Bounds on ground-state correlations in the t–J–V model on the martini lattice at n = 3/4

Spin-½ electrons move on an infinite two-dimensional lattice with sites A, B, C and D in each cell, and the operators c are projected so that no site is doubly occupied. Each cell's bonds, with the far end's cell offset in brackets, are of two types:
  α (spokes): A–B, C–A(1,0), D–A(0,1)
  β (triangles): B–C, B–D, C–D
Each site has three bonds.

  H = Σ_bonds [−t T_ij + V n_i n_j + J(S_i·S_j − (1/4) n_i n_j)],

with T_ij = Σ_σ (c†_iσ c_jσ + h.c.), n_i = n_i↑ + n_i↓ and S_i the spin at i. Here t = 1, V = 0.5 and J = 0.3. There are n = 3/4 electrons per site, or 3 per cell, and e is the ground-state energy per site. What can be proved about ⟨S(B00)·S(C00)⟩ and ⟨n(B00)⟩ and about other local means, in any ground state averaged over the translations and point symmetries of H? Sites are named by position, so B10 is site B of cell (1,0).

Bounds and proved ranges are rounded outwards (lower ends down, upper ends up), and a tiny safety margin can shift even round values. Percentages and ratios come from the printed numbers.

Averaging also over spin rotations changes none of the means bounded here. The state's expectation values (moments) have the given density, and obey four more kinds of constraint. Minimizing and maximizing a mean over all symmetric moments that do so is a semidefinite program, whose dual certifies the range.

Positivity: ⟨O†O⟩ ≥ 0 for every O on one bond, and for all linear combinations of the following. Operators are taken from windows: those of radius 0 to 4, counted in bonds, around the sites B00 C00 hold 2, 5, 10, 20 and 31 sites. The largest supplies c_i. That of radius 2 supplies S_i; n_i; c†_i c_j; c_i c_j; ñ_i c_j; S_i c_j; S_i S_j. Here a pair i, j is a bond; ñ_i = n_i − 2/3. Adjoints and all spin components are included. Positivity is also imposed for all O on the sites A00 B00 C00 D00 A01. These involve 786 moments and give e ≥ −0.3927.

Energy: a ground state lies below every trial state. Uncorrelated sites, filled at random, have energy 459/1280. A Fermi sea with one fixed spin direction on each site (hardly any net spin) gives e ≤ −0.1347. Separate strips holding 17/18 of the bonds, in matrix-product states of bond dimension 120, give e ≤ −0.3373. So the moments' energy is held below −0.3373.

Stationarity: ⟨[H, O]⟩ = 0 for every number-conserving O. A search among O of low degree gave 17 independent equations with no new moments, raising the bound to −0.3921. An example follows. We write S_ij = ½ c†_i σ c_j + h.c. (σ being the Pauli matrices).
O = Σ_σ c†_iσ c_jσ − h.c., with i = B10, j = A10, gives after merging equivalent terms
  −2⟨n(A10)⟩ + 2⟨n(B10)⟩ − 2⟨T(A10,C10)⟩ + 2⟨T(C00,B10)⟩ + ⟨n(B10) T(A10,C10)⟩ + 0.85⟨n(C10) T(A10,B10)⟩ − 4⟨S(B10)·S(A10,C10)⟩ + 0.6⟨S(C10)·S(A10,B10)⟩ − 0.85⟨n(C00) T(A10,B10)⟩ − ⟨n(A10) T(C00,B10)⟩ − 0.6⟨S(C00)·S(A10,B10)⟩ + 4⟨S(A10)·S(C00,B10)⟩ = 0.
Without stationarity, the moments found at the lowest and highest ⟨S(B00)·S(C00)⟩ make it 0.14 and −0.08.

Stability: the state is a ground state of H − μN for some chemical potential μ, so ⟨O†[H − μN, O]⟩ ≥ 0. This is imposed for linear combinations of one-site operators from the window of radius 2. Since μ is unknown, they have to conserve N. For Hermitian O it is the sum rule ⟨[O, [H, O]]⟩ ≥ 0:
  O = n(B00) gives ⟨T(A00,B00)⟩ + 2⟨T(B00,C00)⟩ ≥ 0;
  O = Sᶻ(B00) gives 0.25⟨T(A00,B00)⟩ − 0.2⟨S(A00)·S(B00)⟩ + 0.5⟨T(B00,C00)⟩ − 0.4⟨S(B00)·S(C00)⟩ ≥ 0.

The table has the proved ranges as constraints are added, and then as some are weakened again.
constraints | ⟨S(B00)·S(C00)⟩ | ⟨n(B00)⟩ | seconds
single bonds and energy | −0.632 to 0.178 | 0.666 to 0.921 | <0.1
positivity and energy | −0.251 to −0.049 | 0.679 to 0.821 | 4
+ stationarity | −0.249 to −0.050 | 0.694 to 0.791 | 4
+ stability | −0.249 to −0.050 | 0.694 to 0.791 | 4
all four, with the mean-field ceiling −0.1347 | −0.251 to 0.169 | 0.666 to 0.863 | 4
no energy ceiling | −0.251 to 0.189 | 0.666 to 0.918 | 4
no energy ceiling and no stability | −0.251 to 0.208 | 0.666 to 0.918 | 4
For ⟨S(B00)·S(C00)⟩, stationarity narrows the range by 1.5%. With no ceiling it is 2.2 times as wide. For ⟨n(B00)⟩, stationarity narrows the range by 32%. With no ceiling it is 2.6 times as wide.

With all constraints, the proved ranges are these, beside uncertified values.
mean | bonds apart | proved range | best trial state | mean field
⟨n(B00)⟩ | 0 | 0.694 to 0.791 | 0.711 | 0.828
⟨n(A00)⟩ | 0 | 0.628 to 0.918 | 0.868 | 0.517
⟨T(B00,C00)⟩ | 1 | 0.278 to 0.603 | 0.557 | 0.082
⟨T(A00,B00)⟩ | 1 | 0.180 to 0.511 | 0.238 | 0.538
⟨T(A00,C00)⟩ | 2 | −0.168 to 0.090 | −0.053 | −0.057
⟨T(C00,B10)⟩ | 2 | −0.274 to 0.278 | 0.003 | −0.283
⟨S(B00)·S(C00)⟩ | 1 | −0.249 to −0.050 | −0.237 | −0.085
⟨S(A00)·S(B00)⟩ | 1 | −0.291 to 0.087 | −0.067 | 0.089
⟨S(A00)·S(C00)⟩ | 2 | −0.123 to 0.092 | 0.019 | −0.053
⟨S(C00)·S(B10)⟩ | 2 | −0.207 to 0.250 | −0.001 | 0.166
⟨n(B00) n(C00)⟩ | 1 | 0.388 to 0.609 | 0.426 | 0.679
⟨n(A00) n(B00)⟩ | 1 | 0.432 to 0.632 | 0.600 | 0.355
⟨n(C00) n(B10)⟩ | 2 | 0.454 to 0.635 | 0.504 | 0.665
⟨n(A00) n(C00)⟩ | 2 | 0.469 to 0.632 | 0.608 | 0.424

The sign of the spin correlation is antiferromagnetic for ⟨S(B00)·S(C00)⟩, and left open for ⟨S(A00)·S(B00)⟩, ⟨S(A00)·S(C00)⟩ and ⟨S(C00)·S(B10)⟩. The ranges exclude the mean-field value of 10 of these means. The energy itself is known to 7.9% of the 0.6959 gained over the uncorrelated sites: −0.3921 ≤ e ≤ −0.3373.